Moment hierarchy for the spin-1 Heisenberg model on the kagome lattice with bonds across the hexagons, J = (1, 0.4)

Spins 1 sit on the infinite kagome lattice with bonds across the hexagons. Its 2D cell has three sites (A1 to A3), and A2(0,1) is A2 shifted by (0,1) cells. Each cell's nine bonds form two symmetry classes:
class 1, J₁ = 1: A1–A2, A1–A2(0,1), A1–A3, A1–A3(−1,1), A2–A3, A2–A3(−1,0) (making a connected net)
class 2, J₂ = 0.4: A1–A1(1,0), A2–A2(1,−1), A3–A3(0,1) (diameters of the hexagons, making chains)
H = Σ J Sᵢ·Sⱼ counts each bond once, with ħ = 1. Bound the ground-state energy per site, e.

Bounds and proved ranges are rounded outwards (lower ends down, upper ends up), and a tiny safety margin can shift even round values. Gaps and percentages come from the printed numbers.

Let c₁, c₂ be the means of ⟨S·S⟩ over each class. Then e = 2c₁ + 0.4 c₂. Squares give a first bound. Their four-spin terms cancel by S×S = iS, and an unbonded pair is given its extreme S·S.
Let S be A1's spin, and L₁ the sum over A2, A2(0,1), A3, A3(−1,1) and L₂ the sum over A1(1,0), A1(−1,0). For U = −4.9 S − 1.01 L₁ − 0.44 L₂ + iS×(L₁ + 0.45 L₂) and V = 4.89 + S·(L₁ + 0.45 L₂),
  0 ≤ U†·U + V² = 71.9321 + 26.458 S·L₁ + 12.5245 S·L₂ + 3.0201 L₁² + 2.6888 L₁·L₂ + 0.5986 L₂².
On average S·L₁ = 4c₁, S·L₂ = 2c₂, L₁² ≤ 16 + 4c₁, L₁·L₂ ≤ 8 and L₂² ≤ 6, so 117.9124 c₁ + 25.049 c₂ ≥ −145.3557.
Multiplying by 0.01696 gives e ≥ −2.46524 + R, with the remainder R = 0.00021 c₁ − 0.02484 c₂ (rounded away from zero). Since c₁ ≥ −2 and c₂ ≤ 1, R ≥ −0.02526. So e ≥ −2.4905.

Any state bounds e from above. These repeat a unit along the given cell vectors, perhaps with commuting or disjoint gates on top, so that interval arithmetic can evaluate them on the infinite lattice.
optimized unit | repeated by | e ≤
twelve unentangled spins | (2,0) (0,2) | −1.4 + 10⁻⁶
twelve spins with 36 commuting gates exp(−iθSᶻSᶻ), one a bond, in local axes | (2,0) (0,2) | −1.5949
one 10-site and two 7-site clusters | (2,0) (2,−4) | −1.5542
one 10-site and two 7-site clusters joined by six 3-site and one 2-site gate | (2,0) (2,−4) | −1.6317

The matrix ⟨P†Q⟩ over any list of operators is positive semidefinite in every state. A ground state averaged over symmetries keeps its energy, so entries can be equated under translations and 12 point operations, and many vanish or coincide by spin symmetries and time reversal. Optimizing over the remaining entries, or moments, is a semidefinite program, whose dual certificate is verified in interval arithmetic. The list is centred on A1, with 1 included, and reach is the sum of an operator's sites' distances from the centre, in bonds. For example, with A1, A2, A1(1,0) as sites 0 to 2, the matrix's real part, summed over components, includes
P \ Q | S₀ | S₁ | S₂ | iS₀×S₁ | iS₀×S₂
S₀ | 2 | c₁ | c₂ | −c₁ | −c₂
S₁ | c₁ | 2 | ⟨S₁·S₂⟩ | c₁ | 0
S₂ | c₂ | ⟨S₁·S₂⟩ | 2 | 0 | c₂
iS₀×S₁ | −c₁ | c₁ | 0 | 4 − c₁ − ⟨(S₀·S₁)²⟩ | 2⟨S₁·S₂⟩ − Re⟨(S₀·S₁)(S₀·S₂)⟩
iS₀×S₂ | −c₂ | 0 | c₂ | 2⟨S₁·S₂⟩ − Re⟨(S₀·S₁)(S₀·S₂)⟩ | 4 − c₂ − ⟨(S₀·S₂)²⟩

rung | operators added (how many) | moments | e ≥ | relative gap to −1.6317 | uncertified c₁, c₂ | seconds
1 | Sᵢ to reach 1 (7) | 6 | −2.8001 | 72% | −1.00, −2.00 | <0.1
2 | Sᵢ to reach 3 (53) | 47 | −2.8001 | 72% | −1.00, −2.00 | <0.1
3 | Sᵢ·Sⱼ on bonds to reach 5 (100) | 241 | −2.8001 | 72% | −1.00, −2.00 | 0.1
4 | Sᵢ×Sⱼ on bonds to reach 4 (50) | 389 | −1.8629 | 14% | −0.73, −0.98 | 0.3
5 | rank-2 SᵢSⱼ on bonds to reach 4 (50) | 389 | −1.8629 | 14% | −0.73, −0.98 | 0.4
6 | products of spins two steps apart to reach 2 (93) | 1131 | −1.8414 | 13% | −0.73, −0.95 | 1
7 | three-spin products to reach 2 (60) | 1356 | −1.8135 | 11% | −0.71, −0.97 | 2
8 | Sᵢ to reach 4 (99); Sᵢ·Sⱼ on bonds to reach 7 (202); Sᵢ×Sⱼ on bonds to reach 6 (116); rank-2 SᵢSⱼ on bonds to reach 6 (116); products of spins two steps apart to reach 3 (189); three-spin products to reach 4 (276) | 6907 | −1.7837 | 9.3% | −0.70, −0.96 | 120
Rank 2 is the symmetric traceless part of the tensor product, and pairs two steps apart get all three products. Three-spin products live on connected triples, as Sᵢ(Sⱼ·Sₖ) and Sᵢ·(Sⱼ×Sₖ). The levels of a two-arm star require 2c₂ ≥ −3, but rungs 1, 2 and 3 have −4.00, −4.00 and −4.00. Rung 4 has −1.96.

Starting from rung 7's −1.8135, each group of operators is either dropped or extended by one shell, and the extensions' gains were used to choose rung 8:
operators | e ≥ if dropped | next reach (how many) | moments | e ≥ if extended
Sᵢ | −1.9045 | 4 (99) | 1872 | −1.8105
Sᵢ·Sⱼ on bonds | −1.8364 | 6 (116) | 1434 | −1.8134
Sᵢ×Sⱼ on bonds | −1.9001 | 5 (100) | 1904 | −1.8054
rank-2 SᵢSⱼ on bonds | −1.8135 | 5 (100) | 1904 | −1.8135
products of spins two steps apart | −1.8365 | 3 (189) | 1809 | −1.8087
three-spin products | −1.8414 | 3 (164) | 2400 | −1.7983
Dropping Sᵢ costs most, 0.091 or 50% of that rung's gap. Of the extensions that were run, that of three-spin products gains most, 0.0152 or 8.4% of that rung's gap.

Rung 8 raises the −2.4905 worked out above to −1.7837, with a separate certificate that isn't printed. So −1.7837 ≤ e ≤ −1.6317, which is 0.2317 to 0.3837 below the unentangled state's −1.4. Diagonalizing 9 sites with periods (1,1) (1,−2) gives an uncertified −1.6332. Minimizing and maximizing a mean under rung 7 and e ≤ −1.6317 bounds it too.
symmetry-averaged mean | rung 8, uncertified | best trial state | proved range
c₁ | −0.700 | −0.644 | −0.766 to −0.551
c₂ | −0.961 | −0.857 | −1.321 to −0.249
S·S on A1–A2(1,0) (2 steps) | 0.487 | not run | 0.137 to 0.891
S·S on A1–A1(0,1) (2 steps) | 0.027 | not run | −0.429 to 0.401
S·S on A1–A2(0,−1) (3 steps) | −0.373 | not run | −0.767 to 0.853
S·S on A1–A1(1,1) (3 steps) | 0.006 | not run | ≥ −0.810
S·S on A1–A1(0,2) (4 steps) | 0.750 | not run | not run

At other values of J₂, rung 7 and a state with commuting gates, its repeating unit and angles chosen afresh for each row, give these bounds, beside the rung's uncertified means:
J₂ | e ≥ | e ≤ | relative gap | c₁ | c₂ | S·S on A1–A2(1,0)
−0.2 | −1.5905 | −1.4200 | 12% | −0.74 | 0.56 | −0.19
0 | −1.5333 | −1.2568 | 22% | −0.77 | −0.11 | 0.24
0.2 | −1.6376 | −1.4117 | 16% | −0.74 | −0.76 | 0.45
0.6 | −2.0203 | −1.8030 | 12% | −0.68 | −1.08 | 0.51
0.8 | −2.2446 | −2.0218 | 11% | −0.66 | −1.15 | 0.51
1.2 | −2.7238 | −2.4805 | 9.8% | −0.62 | −1.23 | 0.51